When does a Dirac level dive? Critical couplings of an exponential charge in two dimensions

In the continuum in two dimensions (ħ = c = 1, unit mass), the radial Dirac equations are G′ + κG/r = (1 + E − V)F and F′ − κF/r = (1 − E + V)G. Here V = −ζf, with f = (1 − (1 + 56r)e^(−112r))/r. For κ = −1/2, 1/2 and −3/2, bound the ζ at which the lowest level reaches the lower continuum, E = −1. Errors are relative to that ζ.

Bounds are rounded outwards (lower ones down, upper ones up). Errors come from the printed numbers.

At E = −1, eliminating F leaves the form ∫[(G′ + κG/r)²/(ζf) + (2 − ζf)G²] dr, which is positive until the level dives. Completing the square with any y(r) gives ζ ≥ inf L, where L = (2 + y′ − 2κy/r)/((1 + y²)f). Setting the form to zero for a trial G, with averages in G², gives ζ ≤ (1 + √(1 + PK))/P, with P = ⟨f⟩ and K = ⟨(G′/G + κ/r)²/f⟩. From a simple start, and with coefficients from convex optimization, each step adds the term that does best and can be rounded and proved in interval arithmetic, with near ties going to the shorter formula. A few of the others, picked by rank, are compared with it, using unrounded and uncertified optima. The tables give L at a few radii, the lower bound's error, and the time to round and prove it. Errors are measured from the middle of a validated node count's interval.

Take κ = −1/2.
1. With y = 0.9, L = (2 + 0.9/r)/(1.81f) ≥ 0.559, tightest at r ≈ 0.046.
2. Adding ln(1 + 100r) removes 87% of the error. That gain would be 96% as large with 1/(0.05 + r) and 46% with e^(−2r). The constant drops out. With y = 0.43 ln(1 + 100r), y′ + y/r = 0.43 ln(1 + 100r)/r + 43/(1 + 100r) and L ≥ 0.78, tightest at r ≈ 0.047 and 0.21.
3. Adding r/(0.0004 + r²) removes 52% of the error. That gain would be 99% as large with r/√(0.000025 + r²) and under 1% with a constant. With y = 0.421 ln(1 + 100r) − 0.0027r/(0.0004 + r²), y′ + y/r = 0.421 ln(1 + 100r)/r + 42.1/(1 + 100r) − 13.5/(1 + 2500r²)² and L ≥ 0.797, tightest at r ≈ 0.025 and 0.23.
4. Adding r e^(−5r) removes 58% of the error. That gain would be 89% as large with r/(0.04 + r²) and 1.5% with r/(0.05 + r). With y = 0.469 ln(1 + 100r) − 0.0036r/(0.0004 + r²) − 1.62r e^(−5r), y′ + y/r = 0.469 ln(1 + 100r)/r + 46.9/(1 + 100r) − 18/(1 + 2500r²)² + 1.62(5r − 2)e^(−5r) and L ≥ 0.8062, tightest at r ≈ 0.021, 0.13 and 0.58.
A node count gives 0.81280 < ζ < 0.81281.
step | L(0.005) | L(0.026) | L(0.081) | L(0.27) | L(1) | error | time
1 | 1.870 | 0.607 | 0.587 | 0.796 | 1.602 | 31% | 10 ms
2 | 1.183 | 0.809 | 0.786 | 0.782 | 0.893 | 4.0% | 40 ms
3 | 0.953 | 0.798 | 0.810 | 0.799 | 0.915 | 1.9% | 0.1 s
4 | 0.9528 | 0.8065 | 0.8080 | 0.8102 | 0.8291 | 0.81% | 0.2 s
G = √r e^(−7.5r) has P = 200760/16129 ≈ 12.4471 and K = ⟨7.5²/f⟩ ≈ 7.53956, so ζ ≤ 0.863 (6.2%). G = √r e^(−4.2√r) has P ≈ 9.11703 and K = ⟨(2.1/√r)²/f⟩ ≈ 4.64999, so ζ ≤ 0.833 (2.5%).

Take κ = 1/2.
1. With y = −0.9, L = (2 + 0.9/r)/(1.81f) ≥ 0.559, tightest at r ≈ 0.046.
2. Adding 1/√r removes 82% of the error. That gain would be 89% as large with 1/(0.01 + r). With y = 0.5 − 0.316/√r, y′ − y/r = −0.5/r + 0.474/r^(3/2) and L ≥ 0.918, tightest at r ≈ 0.027 and 0.20.
3. Adding e^(−20r) removes 63% of the error. That gain would be 96% as large with 1/(0.02 + r). With y = 1 − 0.512/√r + 1.08e^(−20r), y′ − y/r = −1/r + 0.768/r^(3/2) − 1.08(1/r + 20)e^(−20r) and L ≥ 0.969, tightest at r ≈ 0.018 and 0.083.
A node count gives 0.9985 < ζ < 0.9986.
step | L(0.005) | L(0.02) | L(0.06) | L(0.2) | L(0.9) | error | time
1 | 1.870 | 0.671 | 0.567 | 0.718 | 1.492 | 44% | 20 ms
2 | 1.380 | 0.932 | 0.963 | 0.921 | 1.751 | 8.1% | 70 ms
3 | 1.140 | 0.971 | 0.976 | 1.003 | 1.328 | 3.0% | 0.1 s
G = r^(3/2) e^(−15r) has P ≈ 9.79414 and K = ⟨(2/r − 15)²/f⟩ ≈ 10.8750, so ζ ≤ 1.161 (16%). G = r² e^(−13r^(1/3)) has P ≈ 7.73779 and K = ⟨(2.5/r − 13/(3r^(2/3)))²/f⟩ ≈ 5.92528, so ζ ≤ 1.014 (1.5%).

Take κ = −3/2.
1. With y = 1, L = (2 + 3/r)/(2f) ≥ 1.56, tightest at r ≈ 0.058.
2. Adding ln(1 + 100r) removes 84% of the error. That gain would be 95% as large with 1/(0.1 + r). With y = 0.1 + 0.38 ln(1 + 100r), y′ + 3y/r = 0.3/r + 1.14 ln(1 + 100r)/r + 38/(1 + 100r) and L ≥ 1.735, tightest at r ≈ 0.043 and 0.43.
3. Adding r/(0.0001 + r²) removes 66% of the error. That gain would be 93% as large with r e^(−100r). With y = 0.33 + 0.302 ln(1 + 100r) − 0.0058r/(0.0001 + r²), y′ + 3y/r = 0.99/r + 0.906 ln(1 + 100r)/r + 30.2/(1 + 100r) − 232(1 + 5000r²)/(1 + 10000r²)² and L ≥ 1.757, tightest at r ≈ 0.0092, 0.049 and 0.24.
A node count gives 1.76840 < ζ < 1.76841.
step | L(0.01) | L(0.04) | L(0.093) | L(0.23) | L(0.7) | error | time
1 | 3.08 | 1.60 | 1.59 | 1.73 | 2.20 | 12% | 10 ms
2 | 2.339 | 1.736 | 1.768 | 1.752 | 1.752 | 1.9% | 60 ms
3 | 1.762 | 1.762 | 1.766 | 1.758 | 1.820 | 0.64% | 0.2 s
G = r^(3/2) e^(−19r) has P ≈ 12.2301 and K = ⟨19²/f⟩ ≈ 38.1286, so ζ ≤ 1.850 (4.6%). G = r² e^(−14r^(1/3)) has P ≈ 9.48852 and K = ⟨(0.5/r − 14/(3r^(2/3)))²/f⟩ ≈ 26.3702, so ζ ≤ 1.7759 (0.42%).

The local and trial bounds alone prove that κ = −1/2 dives before κ = 1/2, and prove that κ = 1/2 dives before κ = −3/2.